One electron on the bare nuclei of CH₆N₂ (SMILES NCN)

The 9 nuclei of CH₆N₂ are fixed by this idealized Z-matrix, in bohr and degrees:
N1
C2 N1 2.7
N3 C2 2.7 N1 102
H4 N1 1.9 C2 109 N3 165
H5 N1 1.95 C2 107 N3 50
H6 C2 2.05 N1 111 H4 −75
H7 C2 2.05 N1 112 H4 50
H8 N3 1.9 C2 109 N1 165
H9 N3 1.95 C2 107 N1 50
One nonrelativistic electron in ℝ³ has H = −½Δ − Σ Zᵢ/rᵢ in atomic units. We enclose the deepest levels of this ion, CH₆N₂²⁵⁺.

Bounds are rounded outwards (lower ones down, upper ones up). Percentages come from the printed numbers.

Near a nucleus Z, the other 8 attract by Φ + U₁ + U₂ + …, where the multipole Uₗ has the angular mean square (Mₗrˡ)²/(2l+1), so M₁ is the field. Its 1s level should be near e = −Z²/2 − Φ. Distances are shown rounded, but all sums use them unrounded.
N1: Φ = 6/2.7 + 7/4.20 + 1/1.9 + 1/1.95 + 1/3.93 + 1/3.95 + 1/5.87 + 1/4.34 ≈ 5.838, so e ≈ −30.338. The fields, 0.82 from C2, 0.40 from N3, 0.28 from H4, 0.26 from H5 and 4 more, combine to M₁ = 1.17; M₂ = 0.323 and M₃ = 0.199.
C2: Φ = 2×7/2.7 + 2×1/3.77 + 2×1/3.76 + 2×1/2.05 ≈ 7.222, so e ≈ −25.222. The fields, 0.96 from N1, 0.96 from N3, 0.24 from H6, 0.24 from H7 and 4 more, combine to M₁ = 1.08; M₂ = 0.276 and M₃ = 0.286.
N3: Φ = 7/4.20 + 6/2.7 + 1/5.87 + 1/4.34 + 1/3.97 + 1/3.86 + 1/1.9 + 1/1.95 ≈ 5.842, so e ≈ −30.342. The fields, 0.82 from C2, 0.40 from N1, 0.28 from H8, 0.26 from H9 and 4 more, combine to M₁ = 1.17; M₂ = 0.323 and M₃ = 0.199.

Cutting space into disjoint balls and their exterior, with Neumann conditions, lowers every level. For a nucleus alone in a ball of radius d, the slopes of hydrogen's regular s and p solutions at Zd give floors, in units of Z²: N (d = 0.8) has its first two levels above −0.503×49 and −0.181×49; C (d = 0.9) has its first two levels above −0.504×36 and −0.183×36; H (d = 0.6) has no level under −2.557. In C2's ball the others attract by at most Σ Z/(distance − 0.9) ≈ 2×7/1.8 + 2×1/2.87 + 2×1/2.86 + 2×1/1.15, which rounds up to 11.0. The exterior's potential is harmonic, so it is lowest on some ball's surface. For each ball, here are that attraction, the floors under its first two levels, and the floor under the potential on its surface.
ball | others | first | second | surface
N1, N3 | 8.2 | −32.9 | −17.1 | −17.0
C2 | 11.0 | −29.2 | −17.6 | −17.7
H5 (the worst H) | 10.3 | −12.9 | – | −12.0
So at most 3 levels lie under ρ = −17.7, set by C2's surface, and the ground energy is at least −32.9, against −338 for the united atom.

With that count, Temple's lower bound lies about σ²/(−17.7 − e) under the energy of a trial function with variance σ². A plain 1s has σ² ≈ M₁²/Z² + 9M₂²/2Z⁴ + 45M₃²/Z⁶. The factor 1 + Σ Uₗ(1/(lZ²) + r/((l+1)Z)), over l ≤ L, cancels those multipoles and gains about 9M₁²/4Z⁴ + 15M₂²/2Z⁶ + 525M₃²/8Z⁸.
N1: σ² ≈ 1.17²/49 + 0.323²/534 + 0.199²/2614 ≈ 0.028, and with every remainder bounded it is at most 0.029, costing 0.029/12.6 = 0.0023. Polarizing gains 0.0013 + 6.7×10⁻⁶ + 4.5×10⁻⁷, and leaves σ² ≤ 0.00029, 3.7×10⁻⁵, 1.8×10⁻⁵ for L = 1, 2, 3.
C2: σ² ≈ 1.08²/36 + 0.276²/288 + 0.286²/1037 ≈ 0.033, and with every remainder bounded it is at most 0.034, costing 0.034/7.52 = 0.0045. Polarizing gains 0.0020 + 1.2×10⁻⁵ + 3.2×10⁻⁶, and leaves σ² ≤ 0.00047, 0.00016, 5.2×10⁻⁵ for L = 1, 2, 3.
N3: σ² ≈ 1.17²/49 + 0.323²/534 + 0.199²/2614 ≈ 0.028, and with every remainder bounded it is at most 0.029, costing 0.029/12.6 = 0.0023. Polarizing gains 0.0013 + 6.7×10⁻⁶ + 4.5×10⁻⁷, and leaves σ² ≤ 0.00029, 3.7×10⁻⁵, 1.8×10⁻⁵ for L = 1, 2, 3.

Lehmann's method treats the 3 functions together: if (H−λ)(H−ρ) is negative on the span of m of them, m levels lie between λ and ρ. Terms between sites are bounded by Cauchy–Schwarz. This and Ritz's upper bounds take 0.3 s of interval arithmetic. The table has each level's enclosure without polarization, its widths before rounding as L grows, and the best enclosure.
level | near | L=0 | widths at L=1, 2, 3 | best | width/Φ
1 | N3 | [−30.3442, −30.3419] | 2×10⁻⁵, 3×10⁻⁶, 1×10⁻⁶ | [−30.343241, −30.343239] | 3×10⁻⁵%
2 | N1 | [−30.3399, −30.3376] | 2×10⁻⁵, 3×10⁻⁶, 1×10⁻⁶ | [−30.338942, −30.338940] | 3×10⁻⁵%
3 | C2 | [−25.2265, −25.2220] | 6×10⁻⁵, 2×10⁻⁵, 7×10⁻⁶ | [−25.224121, −25.224113] | 0.0001%

Only the rounding of the Z-matrix makes Φ differ within {N1, N3}, which symmetry would make equivalent. To more digits C2's e is in [−25.2220722, −25.2220721], so level 3 lies between 0.00204 and 0.00205 below it. The balls' −32.9 was 8.4% too low.